A two-dimensional donor in a disc with a magnetic field and a flux line: hypervirial bounds

In effective atomic units, H = ½(−i∇ + A)² − 1/r acts in the 2D continuum region r < 2, with ψ = 0 at r = 2. The vector potential A_φ = ½r + 0.25/r describes a uniform field B = 1 and a line of 0.25 flux quanta at the centre. States go as e^(imφ). The wave function is regular at r = 0. Use moments of the density to locate E, the lowest level with m = −1, and its force on the wall at r = R = 2, meaning −∂E/∂R at fixed potential. Levels are counted within that sector.

Bounds, including intermediate ones, are rounded outwards (lower ones down, upper ones up), and the e at which the search starts is rounded down. Gaps come from the printed numbers.

Here ½(m/r + A_φ)² = (9/32)/r² − 0.375 + 0.125r², so the kinetic energy has angular momentum 3/4. With r = 2x and e = 8E, u = √r × (radial function) obeys −u″ + Qu = eu, where Q = (5/16)/x² − 4/x − 3 + 4x². Let ∫u² dx = 1 and w = u′(1)². For g(0) = 0, the commutator with g∂ + ∂g gives ⟨Dg⟩ = g(1)w, where Dg = ½g‴ + 2(e − Q)g′ − Q′g. So
  g = x: w = 2e + 4⟨1/x⟩ + 6 − 16⟨x²⟩
  g = x²: w = 4e⟨x⟩ − (5/8)⟨1/x⟩ + 12 + 12⟨x⟩ − 24⟨x³⟩
  g = x³: w = 6e⟨x²⟩ + 7/4 + 20⟨x⟩ + 18⟨x²⟩ − 32⟨x⁴⟩
  g = x⁴: w = 8e⟨x³⟩ + (81/8)⟨x⟩ + 28⟨x²⟩ + 24⟨x³⟩ − 40⟨x⁵⟩
  g = x⁵: w = 10e⟨x⁴⟩ + (55/2)⟨x²⟩ + 36⟨x³⟩ + 30⟨x⁴⟩ − 48⟨x⁶⟩
  g = x⁶: w = 12e⟨x⁵⟩ + (455/8)⟨x³⟩ + 44⟨x⁴⟩ + 36⟨x⁵⟩ − 56⟨x⁷⟩
  g = x⁷: w = 14e⟨x⁶⟩ + (405/4)⟨x⁴⟩ + 52⟨x⁵⟩ + 42⟨x⁶⟩ − 64⟨x⁸⟩
If Dg > 0 inside and g(1) ≤ 0, the two sides have opposite signs, so no level has that e. Dg is linear in e, so checking two energies excludes all between. The windows below are placed knowing the levels, from local-energy bounds.

The terms −0.375 + 0.125r² are at least −0.375. Removing the wall at r = 2 lowers every level, to the Coulomb level n = 3/4 + 1/2 = 5/4, so E ≥ −1²/(2·1.25²) − 0.375 = −0.6950. The search therefore starts at e = −6.

g = x + x² − 18x³ + 36x⁴ − 28x⁵ + 8x⁶ has g(1) = 0 and
  x·Dg = e(2x + 4x² − 108x³ + 288x⁴ − 280x⁵ + 96x⁶) + 27/8 − (27/2)x + (33/2)x² − 102x³ + 287x⁴ + 88x⁵ − 1152x⁶ + 1344x⁷ − 448x⁸.
At e = −6 that is 27/8 − (51/2)x − (15/2)x² + 546x³ − 1441x⁴ + 1768x⁵ − 1728x⁶ + 1344x⁷ − 448x⁸, which stays above 0.49 on 0 < x < 1, coming closest near x = 0.19.
At e = −1 that is 27/8 − (31/2)x + (25/2)x² + 6x³ − x⁴ + 368x⁵ − 1248x⁶ + 1344x⁷ − 448x⁸, which stays above 0.097 on 0 < x < 1, coming closest near x = 0.39.
This excludes −6 ≤ e ≤ −1.

g = 2x + 10x² − 84x³ + 172x⁴ − 154x⁵ + 63x⁶ − 9x⁷ has g(1) = 0 and
  x·Dg = e(4x + 40x² − 504x³ + 1376x⁴ − 1540x⁵ + 756x⁶ − 126x⁷) + 7/4 − 15x + (363/2)x² − 963x³ + (15417/8)x⁴ − (285/4)x⁵ − 5080x⁶ + 7014x⁷ − 3528x⁸ + 576x⁹.
At e = −1 that is 7/4 − 19x + (283/2)x² − 459x³ + (4409/8)x⁴ + (5875/4)x⁵ − 5836x⁶ + 7140x⁷ − 3528x⁸ + 576x⁹, which stays above 0.7 on 0 < x < 1, coming closest near x = 0.73.
At e = 0 that is 7/4 − 15x + (363/2)x² − 963x³ + (15417/8)x⁴ − (285/4)x⁵ − 5080x⁶ + 7014x⁷ − 3528x⁸ + 576x⁹, which stays above 0.16 on 0 < x < 1, coming closest near x = 0.63.
This excludes −1 ≤ e ≤ 0.

g = 2x − 44x² + 200x³ − 349x⁴ + 263x⁵ − 72x⁶ has g(1) = 0 and
  x·Dg = e(4x − 176x² + 1200x³ − 2792x⁴ + 2630x⁵ − 864x⁶) + 71/2 − 166x − (493/8)x² + (2057/2)x³ − 1947x⁴ − 1678x⁵ + 11368x⁶ − 12624x⁷ + 4032x⁸.
At e = 10 that is 71/2 − 126x − (14573/8)x² + (26057/2)x³ − 29867x⁴ + 24622x⁵ + 2728x⁶ − 12624x⁷ + 4032x⁸, which stays above 0.92 on 0 < x < 1, coming closest near x = 0.23.
At e = 12 that is 71/2 − 118x − (17389/8)x² + (30857/2)x³ − 35451x⁴ + 29882x⁵ + 1000x⁶ − 12624x⁷ + 4032x⁸, which stays above 0.57 on 0 < x < 1, coming closest near x = 0.69.
This excludes 10 ≤ e ≤ 12.

Local-energy bounds show that the lowest level is the only one between e = 0 and 10, with the next Δ ≈ 30.2 higher. For each degree of g, linear programs extend chains of excluded windows inwards from those two values until the steps become small, each aimed part of the way to the known level and checked exactly. On what is left, any g with g(1) = 1 puts w between the extremes of Dg.
degree | new windows | e ≥ | e ≤ | gap/Δ | w ≥ | w ≤ | seconds
4 | 0 | 0 | 10 | 0.33 | 11 | 33 | 0.07
6 | 9 | 0.2 | 1.9 | 0.056 | 12.9 | 15.9 | 0.2
8 | 10 | 0.67 | 0.84 | 0.0056 | 13.70 | 13.98 | 0.3
10 | 13 | 0.7608 | 0.7690 | 2.7e-4 | 13.854 | 13.869 | 0.4
12 | 14 | 0.76467 | 0.76495 | 9.3e-6 | 13.86078 | 13.86127 | 0.5
The best of these give 0.095583 ≤ E ≤ 0.095619, and the force w/(2R³) = w/16 lies between 0.866298 and 0.866330.

The eigenfunction has e ≈ 0.76, ⟨1/x⟩ ≈ 2.600, ⟨x⟩ ≈ 0.4717 and ⟨x²⟩ ≈ 0.2543 (uncertified), so the first relation reads w ≈ 1.52 + 10.40 + 6.00 − 4.07 ≈ 13.9.